Power iteration with two-sided bounds for atoms coupled to cavities on a graph of five sites and seven bonds

The bonds ⟨ij⟩ are 1–2, 1–3, 1–4, 2–3, 2–4, 3–4, 4–5. N bosonic excitations hop by −Σ t(bᵢ†bⱼ + bⱼ†bᵢ). On site 5 a two-level atom holds at most one, at energy δ, and elsewhere a cavity holds any number, at energy 0. Enclose the lowest eigenvalue E₀ for
  (a) N = 2; t = 1; δ = 4
  (b) N = 2; t = 3 on 1–4, 2–4, 3–4 and 1 elsewhere; δ = −6
  (c) N = 2; t = 1; δ = −8
  (d) N = 2; t = 1; δ = −6

Bounds are rounded outwards (lower ones down, upper ones up). Percentages come from the rounded numbers as printed.

(a) Use the symmetric wavefunction ψ of the N positions, labelled by the sites' occupations. A hop from a site with n bosons then carries a factor n. No off-diagonal element is positive, so by Perron–Frobenius some ground state is nonnegative and has every symmetry. Up to the site permutations (1 2 3) and (1 2), the amplitudes (with their weights) are ψ₁ on 20000 (3), ψ₂ on 11000 (6), ψ₃ on 10010 (6), ψ₄ on 10001 (6), ψ₅ on 00020 (1), ψ₆ on 00011 (2). The weight w counts the configurations that share an amplitude, times N!/Π nᵢ!. H is symmetric for the squared norm Σ wψ², and ⟨H⟩ = Σ wψ(Hψ)/Σ wψ². On the amplitudes, H acts as
  (Hψ)₁ = −4ψ₂ − 2ψ₃
  (Hψ)₂ = −2ψ₁ − 2ψ₂ − 2ψ₃
  (Hψ)₃ = −ψ₁ − 2ψ₂ − 2ψ₃ − ψ₄ − ψ₅
  (Hψ)₄ = −ψ₃ + 2ψ₄ − ψ₆
  (Hψ)₅ = −6ψ₃ − 2ψ₆
  (Hψ)₆ = −3ψ₄ − ψ₅ + 4ψ₆

For any positive ψ, E₀ lies between the least and the greatest ratio Hψ/ψ (Collatz–Wielandt), taken entry by entry. A well-chosen constant minus H amplifies the ground state, at least for the first few steps. Apply 2 − H repeatedly, removing common factors. Each row gives valid bounds, rounded outwards, with the first entry that sets each, and the best are kept:
ψ | Hψ | least ratio | greatest ratio
(1, 1, 1, 1, 1, 1) | (−6, −6, −7, 0, −8, 0) | −8.0000 (ψ₅) | 0.0000 (ψ₄)
(8, 8, 9, 2, 10, 2) | (−50, −50, −54, −7, −58, −8) | −6.2500 (ψ₁) | −3.5000 (ψ₄)
(66, 66, 72, 11, 78, 12) | (−408, −408, −431, −62, −456, −63) | −6.1819 (ψ₁) | −5.2500 (ψ₆)
(540, 540, 575, 84, 612, 87) | (−3310, −3310, −3466, −494, −3624, −516) | −6.1297 (ψ₁) | −5.8809 (ψ₄)
The last ψ has ⟨H⟩ = −30600948/5040168 ≤ −6.0714.

Hence −6.1297 ≤ E₀ ≤ −6.0714, a gap of 0.96% of the trial energy's depth below the best unsymmetrized configuration (at 0). Numerically (uncertified) E₀ ≈ −6.0726, so the lower bound has 98% of the slack.

(b) Now
  (Hψ)₁ = −4ψ₂ − 6ψ₃
  (Hψ)₂ = −2ψ₁ − 2ψ₂ − 6ψ₃
  (Hψ)₃ = −3ψ₁ − 6ψ₂ − 2ψ₃ − ψ₄ − 3ψ₅
  (Hψ)₄ = −ψ₃ − 8ψ₄ − 3ψ₆
  (Hψ)₅ = −18ψ₃ − 2ψ₆
  (Hψ)₆ = −9ψ₄ − ψ₅ − 6ψ₆

Apply 1 − H repeatedly:
ψ | Hψ | least ratio | greatest ratio
(1, 1, 1, 1, 1, 1) | (−10, −10, −15, −12, −20, −16) | −20.0000 (ψ₅) | −10.0000 (ψ₁)
(11, 11, 16, 13, 21, 17) | (−140, −140, −207, −171, −322, −240) | −15.3334 (ψ₅) | −12.7272 (ψ₁)
(151, 151, 223, 184, 343, 257) | (−1942, −1942, −3018, −2466, −4528, −3541) | −13.7783 (ψ₆) | −12.8609 (ψ₁)
The last ψ has ⟨H⟩ = −12772904/956466 ≤ −13.3542.

Hence −13.7783 ≤ E₀ ≤ −13.3542, a gap of 5.8% of the trial energy's depth below the best unsymmetrized configuration (at −6). Numerically E₀ ≈ −13.3719, so the lower bound has 96% of the slack.

(c) Now
  (Hψ)₁ = −4ψ₂ − 2ψ₃
  (Hψ)₂ = −2ψ₁ − 2ψ₂ − 2ψ₃
  (Hψ)₃ = −ψ₁ − 2ψ₂ − 2ψ₃ − ψ₄ − ψ₅
  (Hψ)₄ = −ψ₃ − 10ψ₄ − ψ₆
  (Hψ)₅ = −6ψ₃ − 2ψ₆
  (Hψ)₆ = −3ψ₄ − ψ₅ − 8ψ₆

Apply −4 − H repeatedly:
ψ | Hψ | least ratio | greatest ratio
(1, 1, 1, 1, 1, 1) | (−6, −6, −7, −12, −8, −12) | −12.0000 (ψ₄) | −6.0000 (ψ₁)
(2, 2, 3, 8, 4, 8) | (−14, −14, −24, −91, −34, −92) | −11.5000 (ψ₆) | −7.0000 (ψ₁)
(6, 6, 12, 59, 18, 60) | (−48, −48, −119, −662, −192, −675) | −11.2500 (ψ₆) | −8.0000 (ψ₁)
(24, 24, 71, 426, 120, 435) | (−238, −238, −760, −4766, −1296, −4878) | −11.2138 (ψ₆) | −9.9166 (ψ₁)
The last ψ has ⟨H⟩ = −16956444/1517136 ≤ −11.1766.

Hence −11.2138 ≤ E₀ ≤ −11.1766, a gap of 1.2% of the trial energy's depth below the best unsymmetrized configuration (at −8). Numerically E₀ ≈ −11.1788, so the lower bound has 94% of the slack.

(d) Now
  (Hψ)₁ = −4ψ₂ − 2ψ₃
  (Hψ)₂ = −2ψ₁ − 2ψ₂ − 2ψ₃
  (Hψ)₃ = −ψ₁ − 2ψ₂ − 2ψ₃ − ψ₄ − ψ₅
  (Hψ)₄ = −ψ₃ − 8ψ₄ − ψ₆
  (Hψ)₅ = −6ψ₃ − 2ψ₆
  (Hψ)₆ = −3ψ₄ − ψ₅ − 6ψ₆

Apply −4 − H repeatedly:
ψ | Hψ | least ratio | greatest ratio
(1, 1, 1, 1, 1, 1) | (−6, −6, −7, −10, −8, −10) | −10.0000 (ψ₄) | −6.0000 (ψ₁)
(2, 2, 3, 6, 4, 6) | (−14, −14, −22, −57, −30, −58) | −9.6667 (ψ₆) | −7.0000 (ψ₁)
(6, 6, 10, 33, 14, 34) | (−44, −44, −85, −308, −128, −317) | −9.3334 (ψ₄) | −7.3333 (ψ₁)
(20, 20, 45, 176, 72, 181) | (−170, −170, −398, −1634, −632, −1686) | −9.3150 (ψ₆) | −8.5000 (ψ₁)
(45, 45, 109, 465, 172, 481) | (−398, −398, −990, −4310, −1616, −4453) | −9.3954 (ψ₅) | −8.8444 (ψ₁)
The last ψ has ⟨H⟩ = −17395288/1879167 ≤ −9.2569.

Hence −9.3150 ≤ E₀ ≤ −9.2569, a gap of 1.8% of the trial energy's depth below the best unsymmetrized configuration (at −6). Numerically E₀ ≈ −9.2577, so the lower bound has 99% of the slack.